A moment bootstrap for the Hubbard model on the diamond-decorated square lattice at n = 1

Spin-½ electrons move on an infinite two-dimensional lattice with sites A, B, C, D and E in each cell. Each cell's bonds, with the far end's cell offset in brackets, are A–B, A–C, A–D, A–E, B–A(1,0), C–A(1,0), D–A(0,1), E–A(0,1). Coordination numbers are 8 for A, and 2 for B, C, D and E.

  H = −Σ_bonds t T_ij + Σ_sites (U/2) q_i²,

with T_ij = Σ_σ (c†_iσ c_jσ + h.c.) and q_i = n_i − 1. Here t = 1 and U = 6. There is n = 1 electron per site, and e is the ground-state energy per site. Which families of operators raise the lower bound on e most?

Bounds on e are rounded outwards (lower ones down, upper ones up). Gaps and percentages come from the rounded bounds.

For any operators O_a, the matrix ⟨O_a† O_b⟩ is positive semidefinite. The expectation values (moments) of a ground state averaged over the symmetries of H, particle–hole included, obey this. So the least energy of all symmetric moments that do, and that have the given density, is a lower bound, which a sum of squares certifies. Sites are named by position, so B10 is site B of cell (1,0). The equations of motion
  [c↑(A11), H] = −[c↑(B01) + c↑(C01) + c↑(D10) + c↑(E10) + c↑(B11) + c↑(C11) + c↑(D11) + c↑(E11)] + 6(n↓(A11) − ½) c↑(A11),
  [c↑(B00), H] = −[c↑(A00) + c↑(A10)] + 6(n↓(B00) − ½) c↑(B00)
suggest which O to try.

Positive density matrices on single bonds, kept throughout, give e ≥ −2.0342. At that optimum the amplitudes g = ⟨c†_i↑ c_j↑⟩ around site A have Σg² = 8 × 0.45273² ≈ 1.640, above Pauli's limit ⟨n↑⟩(1 − ⟨n↑⟩) = 0.500 × 0.500 ≈ 0.250. Operators are taken from windows: those of radius 0 to 2, counted in bonds, around the sites A00 B00 C00 D00 A10 hold 5, 17 and 28 sites. Taking as O every c_i and c†_i in the largest window gives −1.0030. That optimum has Σg² = 8 × 0.1708² ≈ 0.233. The site is empty, spin up, spin down or doubly occupied with probabilities 0.015, 0.485, 0.485 and 0.015, for which Cauchy–Schwarz allows 0.485(√0.015 + √0.015)² ≈ 0.029, so no state has these moments. Adding b_iσ = (2n_i,−σ − 1)c_iσ gives −0.6560. With windows of radius 0, 1 and 2 this bound is −0.9824, −0.6664 and −0.6560.

Upper bounds come from trial states. Uncorrelated sites, filled at random so as to minimize just the on-site terms, have energy 0. A Hartree–Fock state (local spins up to 0.46, a net spin of 0.30 per site) gives e ≤ −0.4686. Separate strips holding 7/8 of the bonds, in matrix-product states of bond dimension 120, give e ≤ −0.4484. A gap is the distance from a lower bound to −0.4686, relative to the energy 0.4686 gained over the uncorrelated sites.

Each round now tries every remaining family and keeps the best. One-site operators fill the window of radius 2, and the others that of radius 1, which has 18 bonds. Here a pair i, j is a bond; l is two bonds from i; S is the spin. Adjoints and all spin components are included. The 4-site ρ is the density matrix of the sites A00 B00 C00 A10. A ground state also has ⟨[H, O]⟩ = 0, which is tried for number-conserving O of low degree whose equation needs no new moments. Each entry is the rise of the rounded lower bound, in percent of the distance 0.1874 from −0.6560 to the upper bound, and 0 stands for anything under 0.05.
family | new moments at first | round 1 | round 2 | round 3 | round 4 | round 5 | round 6
{n_i, n_i², S_i, c†_i c_j} | 191 | 0 | 0 | 0 | 0 | 0 | 0
{c_i c_i, c_i c_j} | 70 | 0 | 0 | 0 | 0 | 0 | 0.1
q_i c_j | 96 | 12.5 | 0.3 | 0.5 | 0.2 | 0.2 | 0.4
S_i c_j | 120 | 53.0 | kept | kept | kept | kept | kept
c†_i c_j c_j | 96 | 1.3 | 0.2 | 0.6 | 0.3 | 0.3 | kept
S_i S_j | 60 | 0 | 0 | 0 | 0 | 0 | 0
S_i b_j | 120 | 15.0 | 4.2 | 6.4 | kept | kept | kept
q_i b_j | 96 | 11.7 | 0.2 | 0.3 | 0.2 | 0.1 | 0.2
c†_i c_l | 395 | 0 | 0 | 0 | 0 | 0 | 0
S_i S_l | 279 | 0 | 0 | 0 | 0 | 0 | 0
4-site ρ | 156 | 25.6 | 5.8 | kept | kept | kept | kept
⟨[H, O]⟩ = 0 | 0 | 0.1 | 0.1 | 0.1 | 0.3 | kept | kept
Most of what 4-site ρ offered in round 1 is also supplied by S_i c_j. Most of what q_i c_j offered in round 1 is also supplied by S_i c_j.

In the ladder each row adds to those above it. The last columns are some uncertified means at one optimum. Sums and limits use their unrounded values.
added | moments | largest matrix | seconds for this solve alone | lower bound | gap | q_i² on A | q_i² on B, C, D and E | T_ij | S_i·S_j | Σg² | its Cauchy–Schwarz limit
bonds only | 8 | 4 | <0.1 | −2.0342 | 334% | 0.288 | 0.288 | 1.811 | −0.534 | 1.640 | 0.205
c_i | 15 | 28 | <0.1 | −1.0030 | 114% | 0.030 | 0.030 | 0.683 | −0.727 | 0.233 | 0.029
b_i | 42 | 56 | <0.1 | −0.6560 | 40% | 0.254 | 0.063 | 0.599 | −0.452 | 0.180 | 0.189
S_i c_j | 162 | 92 | 0.2 | −0.5566 | 19% | 0.243 | 0.081 | 0.560 | −0.208 | 0.157 | 0.184
4-site ρ | 308 | 92 | 0.4 | −0.5458 | 16% | 0.250 | 0.082 | 0.558 | −0.192 | 0.156 | 0.188
S_i b_j | 507 | 128 | 0.7 | −0.5338 | 14% | 0.263 | 0.084 | 0.558 | −0.200 | 0.156 | 0.194
⟨[H, O]⟩ = 0 | 507 | 128 | 0.9 | −0.5333 | 14% | 0.269 | 0.087 | 0.564 | −0.197 | 0.159 | 0.197
c†_i c_j c_j | 689 | 164 | 1 | −0.5328 | 14% | 0.269 | 0.087 | 0.565 | −0.197 | 0.159 | 0.197
q_i c_j | 911 | 200 | 2 | −0.5321 | 14% | 0.271 | 0.087 | 0.565 | −0.197 | 0.159 | 0.198
A spin with eight neighbours has Σ_j S_i·S_j ≥ −2.5. In the row 'b_i', site A holds a spin with probability 0.746, which allows −1.865, yet the sum is −3.613. The later rows respect this to 0.01 at that site.

From the bound −0.5321 after round 6, leaving out c_i costs 0.0763; b_i costs 0.0492; S_i c_j costs 0.0306; 4-site ρ costs 0.0143; S_i b_j costs 0.0090; c†_i c_j c_j costs 0.0009; q_i c_j costs 0.0007; ⟨[H, O]⟩ = 0 costs 0.0006.

The gap 0.0635 of the best bound splits among the terms of H by the difference of their uncertified means:
term | coefficient per site | mean in the bound | in the best trial state | part of the gap
q_i² on A | 0.6 | 0.27111 | 0.27711 | 0.004
q_i² on B, C, D and E | 2.4 | 0.08701 | 0.07963 | −0.018
T_ij | −1.6 | 0.56471 | 0.51627 | 0.078

Result: −0.5321 ≤ e ≤ −0.4686, a gap of 14%.